The best shape of cluster for the t–J model on the ladder with decorated rungs at n = 5/6

Spin-½ electrons move on an infinite one-dimensional lattice with sites A, B and C in each cell, and the operators c are projected so that no site is doubly occupied. Each cell's bonds, with the far end's cell offset in brackets, are of two types:
  α (legs): A–A(1), C–C(1)
  β (rungs): A–B, B–C
Coordination numbers are 3 for A and C, and 2 for B.

  H = Σ_bonds [−t T_ij + J(S_i·S_j − (1/4) n_i n_j)],

with T_ij = Σ_σ (c†_iσ c_jσ + h.c.), n_i = n_i↑ + n_i↓ and S_i the spin at i. Here t = 1 and J = 2. There are n = 5/6 electrons per site, or 5/2 per cell, and e is the ground-state energy per site.

Which of these clusters of six sites gives the highest lower bound on e? Sites are named by position, so B1 is site B of cell 1.
  (a) A0 B0 A1 A2 A3 A4
  (b) A0 B0 C0 A1 A2 A3
  (c) A0 A1 B1 A2 B2 A3
  (d) A0 B0 A1 B1 A2 B2
  (e) A0 B0 C0 A1 B1 A2
  (f) A0 B0 C0 A1 C1 A2
  (g) A0 B0 A1 B1 C1 A2
  (h) A0 B0 A1 B1 C1 C2
  (i) A0 B0 C0 A1 B1 C1

Bounds are rounded outwards (lower ones down, upper ones up). Gaps come from the printed numbers.

Averaging a ground state over the lattice's symmetries keeps its energy and gives equivalent terms equal means. The equivalent sites are A ~ C. So if a cluster operator h has the same total coefficient, for each type of term, as one cell of H − μ Σ n_i, then 3e − 2.5μ = ⟨h⟩, which is at least the lowest level λ of h over all sectors of particle number and Sᶻ. Each bound has its own best μ, and a cluster's means refer to a mixture of the lowest states of h with the right density. A cell has two α bonds and two β bonds, so with the sites numbered as listed, equal weights are:
cluster | bonds | shape | weight of a bond (α, β) | of a site (A, B)
(a) | α 13 34 45 56, β 12 | path | 1/2, 2 | 2/5, 1
(b) | α 14 45 56, β 12 23 | path | 2/3, 1 | 2/5, 1
(c) | α 12 24 46, β 23 45 | tree | 2/3, 1 | 1/2, 1/2
(d) | α 13 35, β 12 34 56 | tree | 1, 2/3 | 2/3, 1/3
(e) | α 14 46, β 12 23 45 | tree | 1, 2/3 | 1/2, 1/2
(f) | α 14 35 46, β 12 23 | path | 2/3, 1 | 2/5, 1
(g) | α 13 36, β 12 34 45 | tree | 1, 2/3 | 1/2, 1/2
(h) | α 13 56, β 12 34 45 | path | 1, 2/3 | 1/2, 1/2
(i) | α 14 36, β 12 23 45 56 | 6-ring | 1, 1/2 | 1/2, 1/2

Upper bounds come from trial states. Uncorrelated sites, filled at random, have energy −25/54. A Fermi sea with one fixed spin direction on each site in a quadrupled cell (hardly any net spin, densities that differ by up to 0.78 on equivalent sites) gives e ≤ −1.1239. Matrix-product states of bond dimension 16, 40 and 100 give e ≤ −1.4611, −1.4783 and −1.4828. Large domains of trial states with densities 2/3 and 1 give e ≤ −1.4936. A gap is the distance from a lower bound to −1.4936, relative to the energy −25/54 + 1.4936 ≈ 1.0306 gained over the uncorrelated sites.

Each bound is at its best μ. N lists the particle numbers in one optimal mixture, with uncertified probabilities.
cluster | equal weights | optimized weights | gap | N | seconds
(a) | −2.0336 | −1.8543 | 35% | 4 (0.02), 5 (0.90), 6 (0.08) | 0.3
(b) | −1.8060 | −1.7552 | 25% | 4 (0.06), 5 (0.85), 6 (0.09) | 0.3
(c) | −1.7671 | −1.6606 | 16% | 4 (0.50), 6 (0.50) | 0.1
(d) | −1.7024 | −1.6678 | 17% | 4 (0.05), 5 (0.93), 6 (0.02) | 0.2
(e) | −1.7156 | −1.6447 | 15% | 4 (0.247), 5 (0.491), 6 (0.258), others (0.004) | 0.3
(f) | −1.7909 | −1.7510 | 25% | 4 (0.04), 5 (0.86), 6 (0.10) | 0.2
(g) | −1.7572 | −1.6319 | 13% | 3 (0.02), 4 (0.08), 5 (0.77), 6 (0.13) | 0.3
(h) | −1.8373 | −1.7950 | 29% | 4 (0.222), 5 (0.555), 6 (0.223) | 0.2
(i) | −1.7687 | −1.7687 | 27% | 4 (0.50), 6 (0.50) | <0.1

Cluster (g) is best after optimization, while with equal weights (d) is best. More bonds do not settle it: (i) has 6, against 5 in (g). Reweighting helps (a) most, by 0.1793.

The weights of (a), at μ = −1.11, round to
  h = −0.34 T_13 − 1.21 T_34 − 0.41 T_45 − 0.04 T_56 − 2 T_12 + 2.9 S_1·S_3 + 0.77 S_3·S_4 + 0.18 S_4·S_5 + 0.15 S_5·S_6 + 4 S_1·S_2 + 0.09 n_1 n_3 − 1.59 n_3 n_4 − 0.45 n_4 n_5 + 0.95 n_5 n_6 − n_1 n_2 + 1.91 n_1 + 0.97 n_3 + 1.03 n_4 − 0.81 n_5 − 0.88 n_6 + 1.11 n_2.
With 0, 1, 2, … electrons the lowest levels are about 0.00, −0.97, −1.69, −2.53, −2.792, −2.788, −2.790. The proved minimum gives e ≥ [−2.7925 − 1.11 × 2.5]/3 ≥ −1.8559. A separate certificate, not shown, has less rounded coefficients, and its own minimum over all particle numbers gives −1.8543.

The weights of (e), at μ = −0.88, round to
  h = −1.18 T_14 − 0.82 T_46 − 0.94 T_12 − 0.09 T_23 − 0.97 T_45 + 2.32 S_1·S_4 + 1.68 S_4·S_6 + 1.36 S_1·S_2 + 0.73 S_2·S_3 + 1.91 S_4·S_5 − 0.66 n_1 n_4 − 0.34 n_4 n_6 − 1.17 n_1 n_2 − 0.24 n_2 n_3 + 0.41 n_4 n_5 + 1.02 n_1 + 0.3 n_3 + 0.32 n_4 + 0.12 n_6 + 1.53 n_2 − 0.65 n_5.
The levels are about 0.00, −1.62, −2.736, −2.733, −2.739, −2.734, −2.733. The proved minimum gives e ≥ [−2.7394 − 0.88 × 2.5]/3 ≥ −1.6465. A separate certificate with less rounded coefficients gives −1.6447.

For (g), at μ = −1.04, h is the sum over rows of the coefficient times the average of the operators.
operators | equal share | mean at equal shares (uncertified) | optimized coefficient, rounded
T_ij on α bonds, total −2:
  T_13 | 1/2 | 0.22 | −1.02
  T_36 | 1/2 | 0.32 | −0.98
T_ij on β bonds, total −2:
  T_12 | 1/3 | 0.27 | −0.02
  T_34 | 1/3 | 0.08 | −1.63
  T_45 | 1/3 | 0.05 | −0.35
S_i·S_j on α bonds, total 4:
  S_1·S_3 | 1/2 | −0.31 | 2.01
  S_3·S_6 | 1/2 | −0.39 | 1.99
n_i n_j on α bonds, total −1:
  n_1 n_3 | 1/2 | 0.75 | −0.53
  n_3 n_6 | 1/2 | 0.61 | −0.47
S_i·S_j on β bonds, total 4:
  S_1·S_2 | 1/3 | −0.36 | 0.03
  S_3·S_4 | 1/3 | −0.16 | 3.04
  S_4·S_5 | 1/3 | −0.67 | 0.93
n_i n_j on β bonds, total −1:
  n_1 n_2 | 1/3 | 0.56 | 0
  n_3 n_4 | 1/3 | 0.86 | −0.85
  n_4 n_5 | 1/3 | 0.94 | −0.15
n_i on A and C, total 2.08:
  n_1 | 1/4 | 0.85 | 0.25
  n_3 | 1/4 | 0.89 | 1.44
  n_5 | 1/4 | 0.97 | 0.18
  n_6 | 1/4 | 0.70 | 0.21
n_i on B, total 1.04:
  n_2 | 1/2 | 0.62 | 0
  n_4 | 1/2 | 0.97 | 1.04
The levels are about 0.00, −1.20, −2.284, −2.291, −2.295, −2.296, −2.297. The proved minimum gives e ≥ [−2.2975 − 1.04 × 2.5]/3 = −1.6325. A separate certificate with less rounded coefficients gives −1.6319. Equal weights let ⟨S_3·S_4⟩ exceed ⟨S_4·S_5⟩ by 0.51, and the optimum brings both to about −0.32.

The gap 0.1383 of (g) splits among the terms of H by the difference of their uncertified means:
term | coefficient per site | mean in the bound | in the best trial state | part of the gap
T_ij on α bonds | −2/3 | 0.2409 | 0.1180 | 0.082
T_ij on β bonds | −2/3 | 0.3026 | 0.2746 | 0.019
S_i·S_j on α bonds | 4/3 | −0.2923 | −0.2764 | 0.021
n_i n_j on α bonds | −1/3 | 0.7128 | 0.7889 | −0.025
S_i·S_j on β bonds | 4/3 | −0.3176 | −0.2895 | 0.037
n_i n_j on β bonds | −1/3 | 0.6563 | 0.6435 | 0.004

Two shapes can share H, each adding its own λ. Pairing (g) with (i) gives −1.6309 and with (c) −1.6312, and pairing it with (a), (b), (d), (e), (f) or (h) gains nothing at this precision.

Result: −1.6309 ≤ e ≤ −1.4936, a gap of 13%. The lower bound comes from pairing (g) with (i), by a separate certificate that is not shown. The best single-domain mean-field energy found, −1.1239, is too high by 0.3697 to 0.5070.

With J set to zero, the optimized bounds become (a) −0.4508, (b) −0.4496, (c) −0.4554, (d) −0.4554, (e) −0.4554, (f) −0.4498, (g) −0.4554, (h) −0.4554 and (i) −0.4554, so now (b) is best.